Ground-state positivity for the transverse-field Ising model on a triangle

Each site has a spin ½ with Pauli matrices X, Y, Z, and a string is a product of these. Without a trial state, bound ⟨O⟩ from below in every ground state, for
  (a) H = −3Z₁Z₂ − 3Z₁Z₃ − 3Z₂Z₃ − 5X₁ − 5X₂ − 5X₃
    O = Z₂Z₃
  (b) H = −4Z₁Z₂ − 4Z₁Z₃ − 4Z₂Z₃ − 3X₁ − 3X₂ − 3X₃
    O = X₂
  (c) H = 2Z₁Z₂ − 3Z₁Z₃ + 2Z₂Z₃ − 2X₁ − 3X₂ − 2X₃
    O = Z₁Z₃

Lower bounds are rounded down. Percentages come from the rounded numbers as printed.

(a) No operator A can lower a ground state's energy E₀, so ⟨A†[H, A]⟩ = ⟨A†(H − E₀)A⟩ ≥ 0. Write Re for the Hermitian part. Squares have nonnegative means in any state. A commutator with H has mean 0 in any eigenstate. Take
  A₁ = 7X₂ + 2iY₂Z₃ + 2iZ₁Y₂ − X₂X₃
    [H, A₁] = −42iZ₁Y₂ − 24Z₁X₂Z₃ − 24X₂ + 6iZ₁Y₂X₃ − 42iY₂Z₃ + 6iZ₁X₂Y₃ − 20Y₂Y₃ − 20Y₁Y₂ + 20Z₂Z₃ + 20Z₁Z₂
    Re(A₁†[H, A₁]) = −336 + 396Z₁Z₂ − 330Z₁Z₃ − 96Z₁Z₂X₃ + 370Z₂Z₃ + 40X₁ + 80X₂ + 76X₃ + 80Z₁X₂Z₃ + 20Y₂Y₃
  A₂ = 3X₃ + iZ₂Y₃ + iZ₁Y₃
    [H, A₂] = −12Z₁Z₂X₃ − 18iZ₁Y₃ − 18iZ₂Y₃ − 12X₃ − 10Y₁Y₃ − 10Y₂Y₃ + 10Z₂Z₃ + 10Z₁Z₃
    Re(A₂†[H, A₂]) = −72 − 72Z₁Z₂ + 78Z₁Z₃ + 78Z₂Z₃ + 10X₁ + 10X₂ + 20X₃ + 20Z₁Z₂X₃
  A₃ = 2 + 5Z₂Z₃ − 2Z₁Z₂ − 4X₂ − 5iZ₂Y₃
    A₃†A₃ = 74 + 20Z₂Z₃ − 8Z₁Z₂ − 16X₂ − 20Z₁Z₃ − 50X₃ + 40Y₂Y₃
  i[H, Y₂Z₃]/2 = −3Z₁X₂Z₃ − 3X₂ + 5Z₂Z₃ − 5Y₂Y₃, whose mean is 0
  i[H, Z₂Y₃]/2 = −3Z₁Z₂X₃ − 3X₃ − 5Y₂Y₃ + 5Z₂Z₃, whose mean is 0
Let W = Re(A₁†[H, A₁]) + 5Re(A₂†[H, A₂]) + 3A₃†A₃ + 27(i[H, Y₂Z₃]/2) + (i[H, Z₂Y₃]/2), and compare it with O term by term:
operator | coefficient in W | in 960·O
Z₂Z₃ | 370 + 5·78 + 3·20 + 27·5 + 5 = 960 | 960
Z₁Z₂ | 396 + 5·(−72) + 3·(−8) = 12 | 0
Z₁Z₃ | −330 + 5·78 + 3·(−20) = 0 | 0
Z₁Z₂X₃ | −96 + 5·20 − 3 = 1 | 0
X₁ | 40 + 5·10 = 90 | 0
X₂ | 80 + 5·10 + 3·(−16) + 27·(−3) = 1 | 0
X₃ | 76 + 5·20 + 3·(−50) − 3 = 23 | 0
Z₁X₂Z₃ | 80 + 27·(−3) = −1 | 0
Y₂Y₃ | 20 + 3·40 + 27·(−5) − 5 = 0 | 0
1 | −336 + 5·(−72) + 3·74 = −474 | 0
So 960·O = W + 474 − 12Z₁Z₂ − Z₁Z₂X₃ − 90X₁ − X₂ − 23X₃ + Z₁X₂Z₃. As ⟨W⟩ ≥ 0 and no string's mean exceeds 1 in size, ⟨O⟩ ≥ (474 − 12 − 1 − 90 − 1 − 23 − 1)/960 = 173/480 ≥ 0.3604.

Numerically (uncertified) the mean is 0.410, of which the bound proves 88%.

(b) Take
  A₁ = 3Z₂ − iY₂
    [H, A₁] = 8Z₁X₂ + 8X₂Z₃ + 18iY₂ − 6Z₂
    Re(A₁†[H, A₁]) = −36 + 8Z₁Z₂ + 8Z₂Z₃ + 60X₂
  A₂ = 2Y₂ + iZ₂ − iZ₁X₂ − iX₂Z₃
    A₂†A₂ = 7 − 4X₂ − 4Z₁Z₂ − 4Z₂Z₃ + 2Z₁Z₃
Let W = 3Re(A₁†[H, A₁]) + 5A₂†A₂:
operator | in W | in 160·O
X₂ | 3·60 + 5·(−4) = 160 | 160
Z₁Z₂ | 3·8 + 5·(−4) = 4 | 0
Z₂Z₃ | 3·8 + 5·(−4) = 4 | 0
Z₁Z₃ | 5·2 = 10 | 0
1 | 3·(−36) + 5·7 = −73 | 0
So 160·O = W + 73 − 4Z₁Z₂ − 4Z₂Z₃ − 10Z₁Z₃. Thus ⟨O⟩ ≥ (73 − 4 − 4 − 10)/160 = 11/32 ≥ 0.3437.

Numerically the mean is 0.518, of which the bound proves 66%.

(c) Take
  A₁ = 7X₁ + 4iY₁Z₃ − iY₁Z₂ − X₁X₃
    [H, A₁] = 28iY₁Z₂ + 22X₁Z₂Z₃ − 28X₁ − 42iY₁Z₃ − 16Y₁Y₃ − 4iX₁Z₂Y₃ + 16Z₁Z₃ − 4Z₁Z₂ + 6Y₁Y₂ − 4iY₁Z₂X₃
    Re(A₁†[H, A₁]) = −392 − 316Z₁Z₂ + 304Z₂Z₃ + 72Z₁Z₂X₃ + 412Z₁Z₃ + 68X₁ + 6X₂ + 96X₃ − 32X₁Z₂Z₃ + 16Y₁Y₃
  A₂ = 7X₃ + 4iZ₁Y₃ − iZ₂Y₃ − X₁X₃
    [H, A₂] = 22Z₁Z₂X₃ + 28iZ₂Y₃ − 42iZ₁Y₃ − 4iY₁Z₂X₃ − 28X₃ − 16Y₁Y₃ + 6Y₂Y₃ + 16Z₁Z₃ − 4Z₂Z₃ − 4iX₁Z₂Y₃
    Re(A₂†[H, A₂]) = −392 + 304Z₁Z₂ − 316Z₂Z₃ + 412Z₁Z₃ + 72X₁Z₂Z₃ + 96X₁ + 6X₂ + 68X₃ − 32Z₁Z₂X₃ + 16Y₁Y₃
  A₃ = 2 − 2Z₁Z₃ − X₁ + iZ₁Y₃
    A₃†A₃ = 10 − 8Z₁Z₃ − 4X₁ − 4X₃ − 2Y₁Y₃
  i[H, Y₁Z₃]/2 = 2X₁Z₂Z₃ − 3X₁ + 2Z₁Z₃ − 2Y₁Y₃, whose mean is 0
  i[H, Z₁Y₃]/2 = −3X₃ + 2Z₁Z₂X₃ − 2Y₁Y₃ + 2Z₁Z₃, whose mean is 0
Let W = Re(A₁†[H, A₁]) + Re(A₂†[H, A₂]) + 56A₃†A₃ − 20(i[H, Y₁Z₃]/2) − 20(i[H, Z₁Y₃]/2):
operator | in W | in 296·O
Z₁Z₃ | 412 + 412 + 56·(−8) − 20·2 − 20·2 = 296 | 296
Z₁Z₂ | −316 + 304 = −12 | 0
Z₂Z₃ | 304 − 316 = −12 | 0
Z₁Z₂X₃ | 72 − 32 − 20·2 = 0 | 0
X₁ | 68 + 96 + 56·(−4) − 20·(−3) = 0 | 0
X₂ | 6 + 6 = 12 | 0
X₃ | 96 + 68 + 56·(−4) − 20·(−3) = 0 | 0
X₁Z₂Z₃ | −32 + 72 − 20·2 = 0 | 0
Y₁Y₃ | 16 + 16 + 56·(−2) − 20·(−2) − 20·(−2) = 0 | 0
1 | −392 − 392 + 56·10 = −224 | 0
So 296·O = W + 224 + 12Z₁Z₂ + 12Z₂Z₃ − 12X₂. Thus ⟨O⟩ ≥ (224 − 12 − 12 − 12)/296 = 47/74 ≥ 0.6351.

Numerically the mean is 0.734, of which the bound proves 87%.